Bottom of the lowest band, from local energies, in a square lattice with plane group p4mm

A particle in the infinite continuum has H = −∇² + V, where

V = 0.4 C₁ + 0.3 C₂
C₁ = cos x + cos y
C₂ = cos 2x cos y + cos x cos 2y

Lengths are in units of a/2π and energies of (2πħ/a)²/2m, for a square of side a. Reciprocal vectors G = (h, j) have integer entries, and |G|² = h² + j². Bound the least energy E₀, which is measured from V's mean.

Bounds are rounded outwards (lower ones down, upper ones up). Percentages come from the printed numbers.

Term by term, V ≥ v = −(0.4×2 + 0.3×2) = −1.4. To improve on E₀ ≥ −1.4, write H = (∇ + ∇S)†·(∇ + ∇S) + ε, with S real and periodic. Here ε = V + ∇²S − |∇S|² is the local energy of exp(−S). The first term is nonnegative and annihilates exp(−S), so min ε ≤ E₀ ≤ max ε (Barta).

Build S from C₁ and C₂. Each symmetrized wave C below has −∇²C = tC, so its coefficient in ∇Cᵢ·∇Cⱼ is that in CᵢCⱼ times (tᵢ + tⱼ − t)/2.

wave | t | size at most
C₁ | 1 | 2
C₂ | 5 | 2
C₃ = cos x cos y | 2 | 1
C₄ = cos 2x + cos 2y | 4 | 2
C₅ = cos 2x cos 2y | 8 | 1
C₆ = cos 3x cos y + cos x cos 3y | 10 | 2
C₇ = cos 4x + cos 4y | 16 | 2
C₈ = cos 3x cos 3y | 18 | 1
C₉ = cos 4x cos 2y + cos 2x cos 4y | 20 | 2

C₁² = 1 + 2 C₃ + (1/2) C₄, so |∇C₁|² = 1 − (1/2) C₄
C₁C₂ = C₃ + (1/2) C₄ + C₅ + (1/2) C₆, so ∇C₁·∇C₂ = 2 C₃ + (1/2) C₄ − C₅ − C₆
C₂² = 1/2 + (1/2) C₃ + (1/4) C₄ + (1/2) C₆ + (1/4) C₇ + (1/2) C₈ + (1/4) C₉, so |∇C₂|² = 5/2 + 2 C₃ + (3/4) C₄ − (3/4) C₇ − 2 C₈ − (5/4) C₉

For S = s₁C₁ + s₂C₂, ε has mean −s₁² − 2.5 s₂², and its terms include C₁ times 0.4 − s₁ and C₂ times 0.3 − 5 s₂.

The coefficients 0.4 and 0.06 would make ∇²S cancel V. Tuned for a term-by-term estimate, S = 0.38 C₁ + 0.06 C₂ gives
ε = −0.1534 + 0.02 C₁ − 0.0984 C₃ + 0.0467 C₄ + 0.0456 C₅ + 0.0456 C₆ + 0.0027 C₇ + 0.0072 C₈ + 0.0045 C₉.
The waves add up to at most 0.3902 in size, so E₀ ≥ −0.544.

Tuned for the true minimum, S = 0.38 C₁ + 0.047 C₂ gives
ε = −0.1499225 + 0.02 C₁ + 0.065 C₂ − 0.075858 C₃ + 0.05268325 C₄ + 0.03572 C₅ + 0.03572 C₆ + 0.00165675 C₇ + 0.004418 C₈ + 0.00276125 C₉.
Subdivision proves −0.260 ≤ ε ≤ 0.18 everywhere.

Since min ε is concave in S, it can be maximized numerically, and then proved by subdivision. The listed waves join S in order of their terms' sizes in the last ε above. The shortfall is measured from the upper end of −0.17412458 ≤ E₀ ≤ −0.17412457, which Ritz's method and a Schur complement give in 506 fully symmetric functions (the ground state is positive, so it has that symmetry).

waves in S | rounded coefficients of C₁, C₂ | E₀ ≥ | relative shortfall | time
C₁ and C₂ | 0.38, 0.046 | −0.256 | 47% | 24 ms
+ C₃, C₄ | 0.38, 0.042 | −0.211 | 21% | 51 ms
+ C₅, C₆, C₉ | 0.40, 0.053 | −0.1822 | 4.6% | 42 ms
+ C₇, C₈ | 0.40, 0.053 | −0.1782 | 2.3% | 71 ms
+ 9 more from the previous row's ε | 0.41, 0.054 | −0.17427 | 0.084% | 1.1 s
+ 18 more from the previous row's ε | 0.41, 0.054 | −0.1741271 | 0.0015% | 3.4 s

Second-order perturbation theory gives −0.4²×1/1 − 0.3²×(1/2)/5 ≈ −0.1690, which is provably too high, by about 2.9% of |E₀|.

Scale V by λ, and compare the first row's bound and relative shortfall with those of the Schur complement on the 5 functions of least t, which lowers λV among the rest to a floor proved afresh for each λ. Barta's bounds use the unrounded coefficients.

λ | E₀ at most | floor of λV | rounded coefficients in S | Barta | Schur
0.25 | −0.01059196 | −0.35 | 0.100, 0.015 | −0.0176 (66%) | −0.01059213 (0.0016%)
1 | −0.17412457 | −1.4 | 0.38, 0.046 | −0.256 (47%) | −0.17429 (0.095%)
4 | −2.290 | −5.6 | 1.2, 0.08 | −2.50 (9.2%) | −2.365 (3.3%)
16 | −15.15 | −22.4 | 2.9, 0.13 | −15.36 (1.4%) | −19.0 (25%)

Barta's bound is the higher only at λ = 16.